Casimir bounds for Mn₄ as an open chain of 4

All 4 sites are Mn²⁺ (s = 5/2). H = Σ J Sᵢ·Sⱼ over 3 bonds (model values, cm⁻¹):
J = 4 on 1–2, 3–4
J = 2 on 2–3
Bound E₀, the lowest of its 1296 energies, by splitting H into solvable pieces.

Bounds are rounded outwards (lower ones down, upper ones up). Gaps, the slack and its shares come from the printed numbers.

If H is a sum of pieces, E₀ is at least the sum of their lowest eigenvalues. S(A) sums the spins on the sites A, so S(A)² = Σ s(s+1) + 2Σ Sᵢ·Sⱼ. Two such spins of sizes a and b, coupled to c (written a ⊗ b → c), have S(A)·S(B) = [c(c+1) − a(a+1) − b(b+1)]/2. Images are under (1 4)(2 3).

Minimizing each bond, E₀ ≥ −2×4×(5/2)×(5/2 + 1) − 2×(5/2)×(5/2 + 1) = −87.5. That would need S₂·S(1,3) = −2×8.75 = −17.5, below its minimum −15.

A star is a site with some of its neighbours. A linear program shares the couplings among stars:
  S₂·S(1,3) ≥ −(5/2)×(5 + 1) = −15; likewise S₃·S(2,4)
  3 S₁·S₂ ≥ −3×(5/2)×(5/2 + 1) = −26.25; likewise S₃·S₄
Pairs in several pieces get their full J: 3 + 1 = 4 on 1–2; 2×1 = 2 on 2–3 (and pairs equivalent by symmetry). So E₀ ≥ −2×15 − 2×26.25 = −82.5.

Any state's mean energy bounds E₀ from above. A collinear state with 2, 4 down satisfies every bond and gives −2×25 − 12.5 = −62.5. In a coupled state Sᵢ acts as gᵢS(A) (projection theorem), with g = 1 at first. Joining A to B adds the energy K times the product S(A)·S(B), where K = Σ J gᵢgⱼ over the bonds between them:
  Align S(1,3) to 5: g = 1/2.
  Align S(2,4) to 5: g = 1/2.
  S(1,3) with S(2,4), 5 ⊗ 5 → 0: product (0 − 30 − 30)/2 = −30, K = 2×4×(1/2)×(1/2) + 2×(1/2)×(1/2) = 2.5, energy −75.
So E₀ ≤ −75, with S = 0.

method | certified E₀ | relative gap to −78.072
3 bonds | ≥ −87.500 | 12%
+ 2 stars | ≥ −82.500 | 5.7%
+ mixtures of S(A)², S(B)², S(A)·S(B) (<0.1 s) | ≥ −82.500 | 5.7%
SDP, ⟨O†O⟩ ≥ 0 for O linear in the spins (4 moments, <0.1 s) | ≥ −87.501 | 12%
SDP, O quadratic (17 moments, <0.1 s) | ≥ −78.276 | 0.26%
collinear | ≤ −62.500 | 20%
coupled | ≤ −75.000 | 3.9%
diagonalization (blocks ≤ 24, <0.1 s) | −78.073 to −78.072 | 0

Uncertified ⟨Sᵢ·Sⱼ⟩, averaged over images, in the ground state (coupled state in brackets): −8.27 (−7.50) on 1–2, −5.95 (−7.50) on 2–3. The last split's slack, −78.072 + 82.5 = 4.428, divides among its pieces by how far their means in that state (from unrounded correlations) exceed their minima:
piece | mean | minimum | share with images
3 S₁·S₂ | −24.82 | −26.25 | 65%
S₂·S(1,3) | −14.22 | −15 | 35%

Diagonalization finds S = 0 for the ground state. It puts other total spins, led by 1, above −75.987, so at least 2.085 cm⁻¹ higher.